Euler–Rayleigh sums for a finite-range well in two dimensions

(a) A particle in two dimensions has H = p² − λv, with ħ = 1, v = 1/r + 1 for r < 1 and v = 0 beyond. Enclose the coupling λ₁ above which it has a negative level with angular momentum ℓ = 1. Also bound the next such coupling λ₂ with the same symmetry.
(b) As in (a), with ℓ = 2.
(c) As in (a), with ℓ = 3.

Bounds are rounded outwards (lower ones down, upper ones up). Gaps and percentages come from the rounded numbers as printed.

(a) Writing ψ = re^(iθ)f(r) makes f a radial function in 4 dimensions, with ∇²f = f″ + 3f′/r and weight r³. At zero energy f ∝ 1/r² outside, so f′(1) = −2f(1). The regular solution of −∇²f = λvf is Σ(−λ)ᵏfₖ, with f₀ = 1, and each rⁿ in vfₖ puts rⁿ⁺²/((n + 2)(n + 4)) into fₖ₊₁. With cₖ = fₖ(1) + fₖ′(1)/2, Σ(−λ)ᵏcₖ is entire of order ½ and equals Π(1 − λ/λⱼ). Newton's identities give sₖ = Σλⱼ⁻ᵏ, and sₖ^(−1/k) < λ₁ < sₖ₋₁/sₖ.

Order 1:
  f₁ = r/3 + r²/8
  c₁ = 1/2 + 1/4 = 3/4
  s₁ = c₁ = 3/4
so λ₁ ≥ 1.333.

Order 2:
  f₂ = r²/24 + 11r³/360 + r⁴/192
  c₂ = 1/12 + 11/144 + 1/64 = 101/576
  s₂ = c₁s₁ − 2c₂ = 9/16 − 101/288 = 61/288
so λ₁ ≥ 2.172 and λ₁ ≤ 3.541.

Order 3:
  f₃ = r³/360 + 13r⁴/4320 + 103r⁵/100800 + r⁶/9216
  c₃ = 1/144 + 13/1440 + 103/28800 + 1/2304 = 1151/57600
  s₃ = c₁s₂ − c₂s₁ + 3c₃ = 61/384 − 101/768 + 1151/19200 = 419/4800
so λ₁ ≥ 2.254 and λ₁ ≤ 2.427.

Order 4:
  f₄ = r⁴/8640 + r⁵/6048 + 1219r⁶/14515200 + 1823r⁷/101606400 + r⁸/737280
  c₄ = 1/2880 + 1/1728 + 1219/3628800 + 1823/22579200 + 1/147456 = 2193673/1625702400
  s₄ = c₁s₃ − c₂s₂ + c₃s₁ − 4c₄ = 419/6400 − 6161/165888 + 1151/76800 − 2193673/406425600 = 3082229/81285120
so λ₁ ≥ 2.2661 and λ₁ ≤ 2.3021.

So 2.2661 ≤ λ₁ ≤ 2.3021, a gap of 1.6% of λ₁ itself. Numerically (uncertified) λ₁ ≈ 2.26879. On the same scale the lower bounds 1.3330, 2.1720, 2.2540 and 2.2661 miss it by 41%, 4.3%, 0.65% and 0.12%, and the upper bounds 3.5410, 2.4270 and 2.3021 by 56%, 7.0% and 1.5%.

Removing the first term from s₂, which works best, gives λ₂ ≥ (61/288 − 1/2.3021²)^(−1/2) ≥ 6.5, against about 8.78 (uncertified).

(b) Writing ψ = r²e^(2iθ)f(r) makes f a radial function in 6 dimensions, with ∇²f = f″ + 5f′/r and weight r⁵. At zero energy f ∝ 1/r⁴ outside, so f′(1) = −4f(1). The regular solution of −∇²f = λvf is Σ(−λ)ᵏfₖ, with f₀ = 1, and each rⁿ in vfₖ puts rⁿ⁺²/((n + 2)(n + 6)) into fₖ₊₁. With cₖ = fₖ(1) + fₖ′(1)/4, Σ(−λ)ᵏcₖ is entire of order ½ and equals Π(1 − λ/λⱼ).

Order 1:
  f₁ = r/5 + r²/12
  c₁ = 1/4 + 1/8 = 3/8
  s₁ = c₁ = 3/8
so λ₁ ≥ 2.66.

Order 2:
  f₂ = r²/60 + 17r³/1260 + r⁴/384
  c₂ = 1/40 + 17/720 + 1/192 = 31/576
  s₂ = c₁s₁ − 2c₂ = 9/64 − 31/288 = 19/576
so λ₁ ≥ 5.5 and λ₁ ≤ 11.37.

Order 3:
  f₃ = r³/1260 + 19r⁴/20160 + 649r⁵/1814400 + r⁶/23040
  c₃ = 1/720 + 19/10080 + 649/806400 + 1/9216 = 2251/537600
  s₃ = c₁s₂ − c₂s₁ + 3c₃ = 19/1536 − 31/1536 + 2251/179200 = 851/179200
so λ₁ ≥ 5.94 and λ₁ ≤ 6.95.

So 5.94 ≤ λ₁ ≤ 6.95, a gap of 17% of λ₁ itself. Numerically (uncertified) λ₁ ≈ 6.074. On the same scale the lower bounds 2.66, 5.50 and 5.94 miss it by 56%, 9.5% and 2.2%, and the upper bounds 11.37 and 6.95 by 87% and 14%.

Removing the first term from s₂, which works best, gives λ₂ ≥ (19/576 − 1/6.95²)^(−1/2) ≥ 9, against about 16.2 (uncertified).

(c) Writing ψ = r³e^(3iθ)f(r) makes f a radial function in 8 dimensions, with ∇²f = f″ + 7f′/r and weight r⁷. At zero energy f ∝ 1/r⁶ outside, so f′(1) = −6f(1). The regular solution of −∇²f = λvf is Σ(−λ)ᵏfₖ, with f₀ = 1, and each rⁿ in vfₖ puts rⁿ⁺²/((n + 2)(n + 8)) into fₖ₊₁. With cₖ = fₖ(1) + fₖ′(1)/6, Σ(−λ)ᵏcₖ is entire of order ½ and equals Π(1 − λ/λⱼ).

Order 1:
  f₁ = r/7 + r²/16
  c₁ = 1/6 + 1/12 = 1/4
  s₁ = c₁ = 1/4
so λ₁ ≥ 4.

Order 2:
  f₂ = r²/112 + 23r³/3024 + r⁴/640
  c₂ = 1/84 + 23/2016 + 1/384 = 209/8064
  s₂ = c₁s₁ − 2c₂ = 1/16 − 209/4032 = 43/4032
so λ₁ ≥ 9.6 and λ₁ ≤ 23.5.

Order 3:
  f₃ = r³/3024 + 5r⁴/12096 + 1109r⁵/6652800 + r⁶/46080
  c₃ = 1/2016 + 25/36288 + 1109/3628800 + 1/23040 = 1237/806400
  s₃ = c₁s₂ − c₂s₁ + 3c₃ = 43/16128 − 209/32256 + 1237/268800 = 53/67200
so λ₁ ≥ 10.82 and λ₁ ≤ 13.53.

So 10.82 ≤ λ₁ ≤ 13.53, a gap of 24% of λ₁ itself. Numerically (uncertified) λ₁ ≈ 11.233. On the same scale the lower bounds 4.00, 9.60 and 10.82 miss it by 64%, 15% and 3.7%, and the upper bounds 23.50 and 13.53 by 109% and 20%.

Removing the first term from s₂, which works best, gives λ₂ ≥ (43/4032 − 1/13.53²)^(−1/2) ≥ 13.8, against about 25.0 (uncertified).